Sturmian bounds for HeH₇⁸⁺ as a centred heptagon

Nucleus 1 (charge 2) is at (0,0,0); nuclei 2–8 (charge 1) are at height z = 0, 3 from the z axis, at azimuths 0°, 360/7°, …, 2160/7°. They are held fixed. An electron in ℝ³, at distances r₁, …, r₈ from them, has H = −½Δ − 2/r₁ − 1/r₂ − … − 1/r₈ in atomic units. We enclose its ground energy E.

Bounds are rounded outwards (lower ones down, upper ones up), and the ratios Mv/v up for E's lower bound and down for its upper one. Gaps and percentages of −E come from the printed bounds.

The point group D₇h makes the sites within {2–8} equivalent. The table gives the distances Rᵢⱼ, the potential of the other charges Zⱼ, and ⟨H⟩ (rounded up) in each nucleus's own 1s orbital. Distances, overlaps and matrices are shown rounded, but used unrounded.
site | to 1 | to 2 | to 3 | to 4 | to 5 | to 6 | to 7 | to 8 | Σ Zⱼ/Rᵢⱼ | 1s energy
1 | 0 | 3 | 3 | 3 | 3 | 3 | 3 | 3 | 2.33 | −4.33
2 | 3 | 0 | 2.60 | 4.69 | 5.85 | 5.85 | 4.69 | 2.60 | 2.20 | −2.68
Site 1 gives E ≤ −4.33, and merging all 9 units of charge gives E ≥ −40.5.

In the inner product of −½Δ + k²/2, k/rᵢ = Σₙ Pᵢₙ/n, where Pᵢₙ projects on the n² Sturmians of shell n about site i (hydrogen orbitals, all with exponent k). So H ≥ −k²/2 exactly when K = Σ ZᵢPᵢₙ/n is at most k (Birman–Schwinger). Past shell N, replacing 1/n by 1/(N+1) raises K and gives a lower bound on E, while replacing it by 0 gives an upper bound. As Σₙ Pᵢₙ = 1, either leaves a finite matrix.

For N = 1, K ≤ 4.5 + ½Σ ZᵢPᵢ₁, and that sum's nonzero eigenvalues are those of Mᵢⱼ = S(Rᵢⱼ)Zⱼ, with the overlap S(R) = (1+kR)e^(−kR). For a positive v, the top one lies between the least and greatest (Mv)ᵢ/vᵢ (Collatz–Wielandt). At k = 5.6, S(2.60) = 7.3×10⁻⁶ and the rest are under 0.0005. With v = 1 the greatest ratio is 2.001. So K ≤ 4.5 + 2.001/2 ≤ 5.6, and E ≥ −15.68.
For the upper bound, K ≥ Σ ZᵢPᵢ₁. At k = 1.98, S(2.60) = 0.036, S(3) = 0.018, S(4.69) = 0.00095 and the rest are under 0.0005. With v = 1 on {1} alone the least ratio is 2.000. So K reaches 2.000 ≥ 1.98, and E ≤ −1.9602.

For N = 2, K ≤ 3 + Σ Zᵢ(2Pᵢ₁/3 + Pᵢ₂/6). The ground state is positive, hence symmetric, which leaves 5 functions: the 1s, the 2s and the 2p that points away from the centroid, each summed over equivalent sites and divided by the root of their number. With w = kR, overlaps along a bond are e^(−w) times −2w²/3 (1s, 2s), 1+w−2w²/3+w³/3 (2s, 2s), 2w(1+w)/3 (1s, facing 2p), w(1+w−w²)/3 (2s, facing 2p), 1+w−w³/3 (parallel 2pσ) and 1+w+w²/3 (2pπ). At k = 4.4, let G be the Gram matrix, and d be 4.4 − 3 divided by 2Zᵢ/3 or Zᵢ/6. Then G ≤ diag(d) proves K ≤ k.
G | 1s on 1 | 2s on 1 | 1s on 2–8 | 2s on 2–8 | 2p on 2–8 | d
1s on 1 | 1.000 | 0.000 | 7×10⁻⁵ | −0.001 | −0.001 | 1.05
2s on 1 | 0.000 | 1.000 | −0.001 | 0.003 | 0.003 | 4.2
1s on 2–8 | 7×10⁻⁵ | −0.001 | 1.000 | −0.002 | −0.001 | 2.1
2s on 2–8 | −0.001 | 0.003 | −0.002 | 1.009 | 0.004 | 8.4
2p on 2–8 | −0.001 | 0.003 | −0.001 | 0.004 | 1.003 | 8.4
diag(d) − G has the positive pivots 0.0500, 3.20, 1.10, 7.39 and 7.40, so E ≥ −9.68.

More shells, with k tuned, give these bounds in interval arithmetic. Only functions invariant under D₇h are needed, as the ground state is positive.
N | functions | tail 9/(N+1) | lower | upper | gap/(−E) | time
1 | 2 | 9/2 | −15.2 | −2.0 | 306% | 30 ms
2 | 5 | 3 | −9.39 | −2.10 | 169% | 20 ms
3 | 11 | 9/4 | −7.04 | −2.46 | 106% | 30 ms
4 | 19 | 9/5 | −5.79 | −2.95 | 66% | 20 ms
6 | 46 | 9/7 | −4.75 | −3.85 | 21% | 30 ms
8 | 91 | 1 | −4.50 | −4.14 | 8.3% | 40 ms
12 | 254 | 9/13 | −4.39 | −4.27 | 2.8% | 0.1 s
16 | 543 | 9/17 | −4.358 | −4.304 | 1.3% | 0.6 s
20 | 996 | 3/7 | −4.348 | −4.318 | 0.69% | 2.2 s
From N = 12 to 20 the gap falls like N^−2.7. At N = 20 the printed upper bound still doesn't beat site 1's single orbital, −4.33. An uncertified Ritz calculation in 353 Gaussians gives −4.335.

A cut only misprices the weight beyond it. Here, uncertified, are the N = 20 trial state's weights ⟨Pᵢₙ⟩ in percent, the Gaussians' ⟨1/rᵢ⟩ = −∂E/∂Zᵢ, and the same derivative of the N = 2 lower bound.
site | n=1 | 2 | 3 | 4 | 5 | 6 | 7 | 8 | n>8 | ⟨1/rᵢ⟩ | at N=2
1 | 84.9 | 14.0 | 1.0 | 0.1 | <0.1 | <0.1 | <0.1 | <0.1 | <0.1 | 1.99 | 4.33
2 | <0.1 | 0.2 | 1.6 | 7.6 | 19.8 | 25.9 | 15.8 | 7.3 | 21.8 | 0.334 | 1.44
So ⟨−½Δ⟩ ≈ −4.335 + 2×1.99 + 7×0.334 ≈ 2.0. Cutting only some sites from 16 shells to 2 drops the lower bound from −4.358 to −9.389 for {2–8} (117% of −E) and −4.358 for {1} (the same to these digits).

Changing the charge of {1}, at N = 16:
charge | E
0.5 | [−2.5113, −2.5066]
1 | [−2.8712, −2.8670]
1.5 | [−3.475, −3.457]
2 | [−4.358, −4.304]
2.5 | [−5.51, −5.39]
3 | [−6.92, −6.71]
E is concave in it, with slope −⟨1/r₁⟩. So the chords from 2 to 1.5 and 2.5 prove 1.6 ≤ ⟨1/r₁⟩ ≤ 2.42.